Bound states of a waveguide link with two leads

· · A · B · · ·
↑ · C · D E F G
H I J K L · ↓ ·
· · M N O · · ·

The lettered columns are 3, 4, 4, 4, 4, 3, 5 and 5 wide, and the rows, from the top, 4, 3, 4 and 5 high. Each arrow continues its row or column to infinity. With hard walls, bound the eigenvalues λₙ of −∇² below the continuum.

Bounds are rounded outwards (lower ones down, upper ones up). Gaps and binding energies come from the printed numbers.

The leads are 3 and 5 wide, so the continuum's edge is π²/25 = 0.3947842. Hersch's method gives each shared border its own number p, and adds p∫ψ² over that border to the energy on one side and −p∫ψ² on the other, which changes nothing in total. Each piece then separates into intervals with these Robin coefficients at their ends (∞ at walls), and λ₁ is at least the lowest piece's level. The table gives each interval's two coefficients and its ground state, with rounded constants and coordinates measured within the piece, and adds up the exact levels, each rounded down.

piece | x ends: ground state | y ends: ground state | level ≥
A | (∞, ∞): sin(πx/4) | (−0.67, ∞): sinh(0.663(4−y)) | 0.616 − 0.441 = 0.175
B | (∞, ∞): sin(πx/4) | (−0.67, ∞): sinh(0.663(4−y)) | 0.616 − 0.441 = 0.175
C | (∞, ∞): sin(πx/4) | (−0.66, 0.67): sinh(0.660(3−y) + 2.4) | 0.616 − 0.436 = 0.180
D | (∞, 0.96): sin(0.639x) | (−0.49, 0.67): sinh(0.481(3−y) + 0.90) | 0.407 − 0.232 = 0.175
E | (−0.96, 0.58): cosh(0.961(3−x) + 0.70) | (∞, ∞): sin(πy/3) | −0.925 + 1.096 = 0.171
F | (−0.58, 0.96): sinh(0.579(5−x) + 0.70) | (0.47, ∞): sin(0.717(3−y)) | −0.336 + 0.514 = 0.178
G | (−0.96, ∞): sinh(0.960(5−x)) | (∞, ∞): sin(πy/3) | −0.922 + 1.096 = 0.174
H | (∞, −0.54): sinh(0.484x) | (∞, 0.96): sin(0.639y) | −0.235 + 0.407 = 0.172
I | (0.54, −0.66): cosh(0.661x + 1.1) | (∞, ∞): sin(πy/4) | −0.437 + 0.616 = 0.179
J | (0.66, −0.03): sin(0.268x + 0.39) | (0.04, 0.66): sin(0.314(4−y) + 0.44) | 0.071 + 0.098 = 0.169
K | (0.03, 0.08): cos(0.161x − 0.18) | (−0.02, ∞): sin(0.380(4−y)) | 0.025 + 0.144 = 0.169
L | (−0.08, ∞): sin(0.334(4−x)) | (−0.03, 0.49): sin(0.246(4−y) + 0.47) | 0.111 + 0.060 = 0.171
M | (∞, −0.12): sin(0.297x) | (∞, −0.04): sin(0.286y) | 0.087 + 0.082 = 0.169
N | (0.12, 0.16): cos(0.252x − 0.44) | (∞, 0.02): sin(0.326y) | 0.063 + 0.106 = 0.169
O | (−0.16, ∞): sin(0.251(4−x)) | (∞, 0.03): sin(0.332y) | 0.062 + 0.110 = 0.172

The lead at H, with p = −0.96, has π²/9 − 0.96² ≥ 0.175 and the lead at F, with p = −0.47, has π²/25 − 0.47² ≥ 0.173. So λ₁ ≥ 0.169.

Cutting off a lead 1.5 widths down with a Robin wall of coefficient κ leaves a tail that costs at least its threshold minus κ². So λₙ is at least the smaller of that and the cut region's n-th level, which finite elements bound by Lehmann–Goerisch. The same functions, with tails that decay at the rate κ, give upper bounds. Binding is the edge minus the upper bound.

n | widest lead's κ | lower | upper | binding/edge | gap/binding
1 | 0.4646 | 0.178807 | 0.178808 | 54.7% | 0.00046%
2 | 0.2146 | 0.348711 | 0.348718 | 11.7% | 0.015%

Neumann cuts at the arrows' tails (Robin ones in narrower leads) leave level 3 at or above 0.4808, so exactly two levels lie below the edge. The maps give the trial probabilities in percent (uncertified), with the sign of ψ, or ± where both signs matter.

n = 1, with under 1% in the leads (rounding makes the sum 99%):
 ·  · <1  · <1  ·  ·  ·
 ·  · <1  · <1 <1 <1 <1
<1 <1 12 24  8  ·  ·  ·
 ·  · 12 33 10  ·  ·  ·

n = 2, with under 1% in the leads:
  ·   ·  <1   ·  <1   ·   ·   ·
  ·   ·  +2   ·  −1  <1  <1  <1
 <1  +3 +30  ±7 −17   ·   ·   ·
  ·   · +14  ±8 −18   ·   ·   ·